Magnetization steps of spins 5/2 on a fan of 4 triangles

All 6 sites have spin s = 5/2. H = Σ J Sᵢ·Sⱼ over 9 bonds:
J = 1 on 1–2, 1–6, 2–3, 2–6, 3–4, 3–6, 4–5, 4–6, 5–6
Bound the lowest energy E(S) of each total spin. With M the total Sᶻ, which M are provably the ground state's in H − hM?

Bounds on E(S) are rounded outwards (lower ones down, upper ones up). Gaps, steps and percentages come from the printed numbers.

The polarized state has E(15) = 9×6.25 = 56.25. A magnon Σ uᵢS⁻ᵢ lowers this by ε if εuᵢ = Σⱼ J sⱼ(uᵢ − uⱼ). Here Σⱼ J sⱼ is 5 on {1,5}, 7.5 on {2,3,4} and 12.5 on {6}, which leads to ε(ε − 15)(ε² − (25/2)ε + 125/4)(ε² − (35/2)ε + 275/4) = 0. The largest ε is 15. With each spin split into 2s spins 1/2, magnons are bosons whose hard cores and SᶻSᶻ repulsion (J > 0) only raise the energy, so E(15 − k) ≥ 56.25 − 15k, and ε is the saturation field. A mode with this ε has u = 1 on {1…5} and −5 on {6}.

For S = 10, split H − 9M into solvable pieces, whose minima add up to a lower bound. S(A) sums the spins on the sites A, and a ⊗ b → c gives the sizes of two spins and of their sum. M′ is a piece's own M:
  0.5 S₁·S₂ − 2.5M′ is least at 5/2 ⊗ 5/2 → 4: 0.5×1.25 − 2.5×4 = −9.375; likewise S₄·S₅
  0.4 S₂·S₃ − 2M′ is least at 5/2 ⊗ 5/2 → 4: 0.4×1.25 − 2×4 = −7.5; likewise S₃·S₄
  0.1 S₂·S(1,3) − 0.75M′ is least at 5/2 ⊗ 5 → 13/2: 0.1×5 − 0.75×(13/2) = −4.375; likewise S₄·S(3,5)
  0.4 S₆·S(1,5) − 1.5M′ is least at 5/2 ⊗ 5 → 7/2: 0.4×(−11.5) − 1.5×(7/2) = −9.85
  0.1 S₆·S(1,2,5) − 0.6M′ is least at 5/2 ⊗ 15/2 → 5: 0.1×(−21.25) − 0.6×5 = −5.125; likewise S₆·S(1,4,5)
  0.2 S(1,2,6)² − 1.4M′ is least at spin 5/2: 0.2×8.75 − 1.4×(5/2) = −1.75; likewise S(4,5,6)²
  0.25 S(2,3,6)² − 1.75M′ is least at spin 5/2: 0.25×8.75 − 1.75×(5/2) = −2.1875; likewise S(3,4,6)²
Bonds in several pieces get their full J: 0.5 + 0.4 + 0.1 = 1 on 1–2, 2–3, 2–6; 2×0.4 + 2×0.1 = 1 on 1–6; 2×0.5 = 1 on 3–6 (and bonds equivalent by symmetry). The pieces' fields total 2.5 + 1.5 + 1.4 + 0.75 + 2×0.6 = 7.35 on 1, 5; 2.5 + 2 + 1.75 + 1.4 + 0.75 + 0.6 = 9 on 2, 4; 2×2 + 2×1.75 + 2×0.75 = 9 on 3; 2×1.75 + 1.5 + 2×1.4 + 2×0.6 = 9 on 6. The field missing on single spins costs at most 2×1.65×(5/2) = 8.25. Subtract the squares' s(s+1) terms, 23.625. The sum is −2×9.375 − 2×7.5 − 2×4.375 − 9.85 − 2×5.125 − 2×1.75 − 2×2.1875 − 8.25 − 23.625 = −102.35, so at M = S, E(S) ≥ −102.35 + 9S.

A moment bound minimizes ⟨H⟩ requiring only ⟨O†O⟩ ≥ 0 for spin polynomials O of a given degree (at degree 3, scalars and vectors on connected sites), and that S² acts as S(S+1) in the moments used. From degree 2 it also uses two facts about a sector's lowest state: ⟨[H, Sᵢ·Sⱼ×Sₖ]⟩ = 0, and ⟨[O, [H, O]]⟩ ≥ 0 for O = Σ c Sᵢ·Sⱼ. At S = 10 the sizes are 9 (<0.1 s), 75 (<0.1 s) and 313 (0.4 s) moments. Certified bounds on E(S), with the pieces retuned for each S:
S | multiplets | magnons ≥ | pieces ≥ | degree 1 ≥ | degree 2 ≥ | degree 3 ≥ | trial ≤
14 | 5 | 41.250 | 39.316 | 26.249 | 41.249 | 41.249 | 41.250
13 | 15 | 26.250 | 23.819 | 12.249 | 27.249 | 27.249 | 27.251
12 | 35 | 11.250 | 9.919 | −0.751 | 14.249 | 14.249 | 14.251
11 | 70 | −3.750 | −2.195 | −11.351 | 2.249 | 2.249 | 2.251
10 | 126 | −18.750 | −12.322 | −18.314 | −8.751 | −8.751 | −8.749
9 | 204 | −33.750 | −20.375 | −24.368 | −15.357 | −15.296 | −15.295
8 | 300 | −48.750 | −27.250 | −29.552 | −21.037 | −20.920 | −20.917
7 | 405 | −63.750 | −33.000 | −33.909 | −25.829 | −25.665 | −25.658
6 | 505 | −78.750 | −37.875 | −37.483 | −29.780 | −29.583 | −29.573
5 | 581 | −93.750 | −42.004 | −40.314 | −32.944 | −32.732 | −32.719
4 | 609 | −108.750 | −45.236 | −42.433 | −35.370 | −35.161 | −35.148
3 | 575 | −123.750 | −46.750 | −43.866 | −37.098 | −36.907 | −36.895
2 | 475 | −138.750 | −46.750 | −44.629 | −38.153 | −37.992 | −37.983
1 | 315 | −153.750 | −46.750 | −44.722 | −38.547 | −38.432 | −38.428
0 | 111 | −168.750 | −46.750 | −43.751 | −38.262 | −38.237 | −38.236

Relative to the spectrum's width, about 56.25 + 38.428 = 94.678, the worst gaps to the trial energies are 138% for magnons (at S = 0), 11% for pieces (at S = 4), 16% for degree 1 (at S = 12), 0.24% for degree 2 (at S = 5) and 0.014% for degree 3 (at S = 4).

M = S is lowest wherever its trial energy − hS is below the lower bound − hS′ of every other spin S′. That proves these steps below saturation:
  M = 1 between h = 0 and −37.992 + 38.428 = 0.436
  M = 2 between h = −37.983 + 38.432 = 0.449 and −36.907 + 37.983 = 1.076
  M = 3 between h = −36.895 + 37.992 = 1.097 and −35.161 + 36.895 = 1.734
  M = 4 between h = −35.148 + 36.907 = 1.759 and −32.732 + 35.148 = 2.416
  M = 5 between h = −32.719 + 35.161 = 2.442 and −29.583 + 32.719 = 3.136
  M = 6 between h = −29.573 + 32.732 = 3.159 and −25.665 + 29.573 = 3.908
  M = 7 between h = −25.658 + 29.583 = 3.925 and −20.92 + 25.658 = 4.738
  M = 8 between h = −20.917 + 25.665 = 4.748 and −15.296 + 20.917 = 5.621
  M = 9 between h = −15.295 + 20.92 = 5.625 and −8.751 + 15.295 = 6.544
  M = 10 between h = −8.749 + 15.296 = 6.547 and 2.249 + 8.749 = 10.998
  M = 11 between h = 2.251 + 8.751 = 11.002 and 14.249 − 2.251 = 11.998
  M = 12 between h = 14.251 − 2.249 = 12.002 and 27.249 − 14.251 = 12.998
  M = 13 between h = 27.251 − 14.249 = 13.002 and 41.25 − 27.251 = 13.999
  M = 14 between h = 41.25 − 27.249 = 14.001 and 56.25 − 41.25 = 15
The widest of these, at 2/3 of the full M, spans 30% of the saturation field. With the upper and lower bounds swapped, the same test shows that S = 0 is never lowest at any h ≥ 0.